Sum-rule bounds on the π polarizability of 3-hydroxyfuran

3-Hydroxyfuran, C₄H₄O₂, is the planar ring O–CH–C(OH)–CH–CH, numbered 1 to 5 in that order, with O6 on C3. The ring atoms lie on a circle in the yz plane, with z pointing from its centre to O1 and numbers increasing from +z towards +y, and outside bonds are radial (120° angles within substituents, O–H turned towards the next ring atom). It has O1–C2 = 1.35, C2–C3 = 1.38, C3–C4 = 1.44, C4–C5 = 1.38, C5–O1 = 1.34, C3–O6 = 1.34, C–H = 1.09 and O–H = 0.97 Å. Ĥ is the Coulomb Hamiltonian of 8 π electrons (36 more are frozen) in 6 orbitals: π₁² π₂² π₃² π₄² of Hartree–Fock (RHF) in cc-pVDZ, and the 2 virtual π combinations closest to the STO-3G space. Its rounded integrals define a finite-basis problem, not the continuum one. Energies are in Eh, with totals counted from E(RHF) = −303.490 Eh. The Fock levels are π₁ −0.642 (52% on O1), π₂ −0.571 (71% on O6), π₃ −0.368 (47% on C4), π₄ −0.301 (45% on C2), π₅ 0.255 (37% on C5) and π₆ 0.360 (41% on C3). Percentages are uncertified weights of orbitals on atoms and, below, of vectors in excitations i → a of the RHF determinant (only the largest are listed).

ψ is the lowest of 105 ¹A′ states (in Cs). An excited state n, at ω above it, has strength s = |⟨n|Z|ψ⟩|², where Z sums the electrons' coordinates. Bound α_zz = 2Σs/ω, and likewise α_yy, in atomic units, from the sums m_k = Σsωᵏ, which are expectation values in ψ, and a sharp floor under ω. Bounds are rounded outwards. Widths are taken from the printed bounds; other table entries, intermediate steps and diagnostics use unrounded values.

Z takes ψ into 104 excited ¹A′ states, as 48% π₃ → π₅ and 41% π₄ → π₆. The lowest (34% π₃ → π₅) has ω ≥ Δ = 0.308. Both ψ and Δ come from an untimed diagonalization, and are then verified. The sums are m₀ = 3.93669, m₁ = 1.85775, m₂ = 0.894204 and m₃ = 0.443770. Putting every ω at Δ gives Unsöld's α_zz ≤ 2m₀/Δ = 7.8734/0.308 ≈ 25.6. The mean is a₁ = m₁/m₀ = 0.47191, so by convexity α_zz ≥ 7.8734/0.47191 ≈ 16.68. With the variance b₁² = m₂/m₀ − a₁² ≈ 0.00445, the worst case is a 2×2 matrix with elements a₁, b₁ and a* that has one level at Δ. That needs a* = 0.308 + 0.00445/(0.47191 − 0.308) ≈ 0.335, so α_zz ≤ 7.8734/(0.47191 − 0.00445/0.3352) ≈ 17.17. From m₃ the true element is a₂ ≈ 0.7718, and 7.8734/(0.47191 − 0.00445/0.7718) ≈ 16.890 is a lower bound again. In general the sums through m_2k fix k Lanczos steps, and α_zz = 2m₀/(a₁ − b₁²/(a₂ − b₂²/…)). As the derivatives of 1/ω alternate in sign, this is too low when cut off after a_k (Gauss), and too high when closed by the a* that puts a pole at Δ (Radau):
k | a_k | b_k | a* | α_zz ≥ | ≤ | width/middle
1 | 0.4719 | 0.06671 | 0.3352 | 16.68 | 17.17 | 2.9%
2 | 0.7718 | 0.2697 | 0.4746 | 16.890 | 16.943 | 0.31%
3 | 0.9614 | 0.4829 | 0.7870 | 16.913 | 16.926 | 0.077%
4 | 1.251 | 0.5167 | 0.8830 | 16.9196 | 16.9224 | 0.017%

The 4 steps take 0.5 ms. At k = 2, Gauss puts the rounded strengths 3.767 at 0.458 and 0.170 at 0.786, and Radau 0.172 at 0.308, 3.705 at 0.472 and 0.059 at 0.938. The uncertified spectrum's main lines are 0.0674 at 0.308 (34% π₃ → π₅), 3.39 at 0.456 (39% π₃ → π₅) and 0.251 at 0.529 (23% π₁ → π₅). Radau's pole at Δ gives 6.6% of its bound, and the real level 2.6% of α_zz. The upper side has 40% of the unrounded slack. The oscillator strengths sum to 2m₁ = 3.72, against 8 active electrons.

Y takes ψ into 104 excited ¹A′ states, as 52% π₄ → π₅, 28% π₃ → π₆ and 4.9% π₂ → π₅. The lowest (34% π₃ → π₅) has ω ≥ Δ = 0.308. Here m₀ = 2.549, so α_yy ≤ 5.098/0.308 ≈ 16.6, and then:
k | a_k | b_k | a* | α_yy ≥ | ≤ | width/middle
1 | 0.4601 | 0.09390 | 0.3660 | 11.08 | 11.70 | 5.4%
2 | 0.7508 | 0.3526 | 0.6311 | 11.37 | 11.48 | 0.96%
3 | 1.141 | 0.4620 | 0.7268 | 11.422 | 11.445 | 0.20%

By each table's last row, the difference α_zz − α_yy lies in [5.4746, 5.5004], and its sign is settled at k = 1. At a frequency ν < 0.308, 2/ω becomes 1/(ω − ν) + 1/(ω + ν). At k = 4, the ν² coefficient of α_zz lies in [80.62, 80.96], and α_zz(ν) in:
ν | k = 1 | k = 2 | k = 4
0.092 | [17.34, 18.00] | [17.589, 17.674] | [17.6317, 17.6383]
0.18 | [19.5, 21.1] | [19.92, 20.20] | [20.031, 20.071]
0.28 | [25.7, 40.7] | [26.7, 30.9] | [27.3, 28.7]